Local energies of the spin-(½, 1) XY chain

Each cell n ∈ ℤ has spins aₙ and bₙ of lengths ½ and 1 (ħ = 1), and

H = Σₙ [−aˣₙbˣₙ − bˣₙaˣₙ₊₁ − 0.5 (aʸₙbʸₙ + bʸₙaʸₙ₊₁)].

Bound the ground-state energy per cell, e, by Barta's inequality with Jastrow functions.

Bounds are rounded outwards (lower ones down, upper ones and ⟨H⟩ up), but a fraction's decimal after ≈ is rounded to the nearest. Gaps come from the printed bounds.

No off-diagonal element in the z basis is positive. The ground state is then nonnegative, so for any ψ > 0, e is an average of the local energy Hψ/ψ per cell over configurations, and at least its minimum. For spins of length s and z component m, put ψ = φ Π √binomial(2s, s + m). A step from m to m ± 1 then contributes s ∓ m in place of a square root. A pattern lists the sites in the order a₁, b₁, a₂, … and repeats. In patterns, +, 0 and − are m = 1, 0 and −1.

For φ = 1 the local energy is −0.5 on ↑+, −1 on ↑0, −1.5 on ↑−, −0.75 on ↑+↑0 and −1.25 on ↑0↑−, and a search of all patterns finds nothing lower than −1.5.

For φ = Πₙ u^((bᶻₙ)²), lowering aᶻₙ and lowering bᶻₙ multiplies φ by u^(−2bᶻₙ + 1); lowering aᶻₙ and raising bᶻₙ, by u^(2bᶻₙ + 1); lowering bᶻₙ and lowering aᶻₙ₊₁, by u^(−2bᶻₙ + 1); lowering bᶻₙ and raising aᶻₙ₊₁, by u^(−2bᶻₙ + 1) (with the values before the move).

pattern | local energy | at u = 11/9
↑+ | −0.5u⁻¹ | −0.4091
↑0 | −u | −1.2222
↑− | −1.5u⁻¹ | −1.2273
↑+↑0 | −0.25u⁻¹ − 0.5u | −0.8157
↑0↑− | −0.75u⁻¹ − 0.5u | −1.2247

Each piece of the local energy depends on at most two consecutive spins, so a configuration is a path through overlapping words, and the lowest is a cycle. The table shows a few, including the lowest from a search of them all, the pattern ↑−, so e ≥ −27/22 ≈ −1.2273.

For φ = Πₙ u^(2 (aᶻₙbᶻₙ + bᶻₙaᶻₙ₊₁)), lowering aᶻₙ and lowering bᶻₙ multiplies φ by u^(−2bᶻₙ₋₁ − 2bᶻₙ − 2aᶻₙ₊₁ + 1); lowering aᶻₙ and raising bᶻₙ, by u^(−2bᶻₙ₋₁ − 2bᶻₙ + 2aᶻₙ₊₁ − 1); lowering bᶻₙ and lowering aᶻₙ₊₁, by u^(−2aᶻₙ − 2bᶻₙ − 2bᶻₙ₊₁ + 1); lowering bᶻₙ and raising aᶻₙ₊₁, by u^(−2aᶻₙ + 2bᶻₙ + 2bᶻₙ₊₁ − 1).

pattern | local energy | at u = 11/12
↑+ | −0.5u⁻⁴ | −0.7081
↑0 | −1 | −1.0000
↑− | −1.5u⁴ | −1.0591
↑+↑0 | −0.75u⁻² | −0.8926
↑+↓0 | −0.75 − 0.1875u⁻⁴ − 0.0625u⁴ | −1.0597
↑+↓− | −0.75u⁻² − 0.25u² | −1.10263
↑0↓+↓0↑− | −0.375 − 0.75u² − 0.125u⁴ | −1.0935

With words of four spins, the search finds no cycle below the pattern ↑+↓−, so e ≥ −1.1027.

A matrix-product state of bond dimension 16 gives e ≤ −1.03248. Each row below optimizes one factor for every product of z components of its type and of even degree. Distances count places in the order above. The factors printed above were simplified, so a row of the same type can do better. A gap is the distance to −1.03248 as a fraction of |e| ≈ 1.03248.

products | factors | e ≥ | gap | some lowest patterns | ⟨H⟩ in ψ | time
one site | 1 | −1.225 | 19% | ↑0, ↓+ | −0.979 | 0.02 s
pairs, distance ≤ 1 | 3 | −1.099 | 6.4% | ↑+↓−, ↑0↓0, ↑−↓+ | −1.0272 | 0.01 s
pairs, distance ≤ 2 | 5 | −1.058 | 2.5% | ↑+↓−, ↑0↓0, ↑−↓+ | −1.03158 | 0.04 s
pairs, distance ≤ 3 | 7 | −1.049 | 1.6% | ↑0↓0, ↑+↑0↓−↓0, ↑0↑0↓0↓0 | −1.03198 | 0.04 s
pairs, distance ≤ 4 | 9 | −1.048 | 1.5% | ↑+, ↑+↑−↑−, ↑0↓0↑− | −1.03203 | 0.2 s
degree ≤ 4, distance ≤ 2 | 9 | −1.053 | 2.0% | ↑+↓−, ↑0↓0, ↑−↓+ | −1.03205 | 0.04 s
degree ≤ 4, distance ≤ 3 | 19 | −1.0413 | 0.85% | ↑+, ↑+↓−↓+, ↑+↑0↓−↓0 | −1.03243 | 0.2 s

So local energies and that state give −1.0413 ≤ e ≤ −1.03248. The lower bound comes from the optimized factors of the row “degree ≤ 4, distance ≤ 3”, by a separate certificate that is not printed. For comparison, locally translation-invariant density matrices on six spins give e ≥ −1.03260 (0.4 s), a gap of 0.00012, which is 74 times narrower than the 0.00882 of local energies. Altogether, with those density matrices, −1.03260 ≤ e ≤ −1.03248.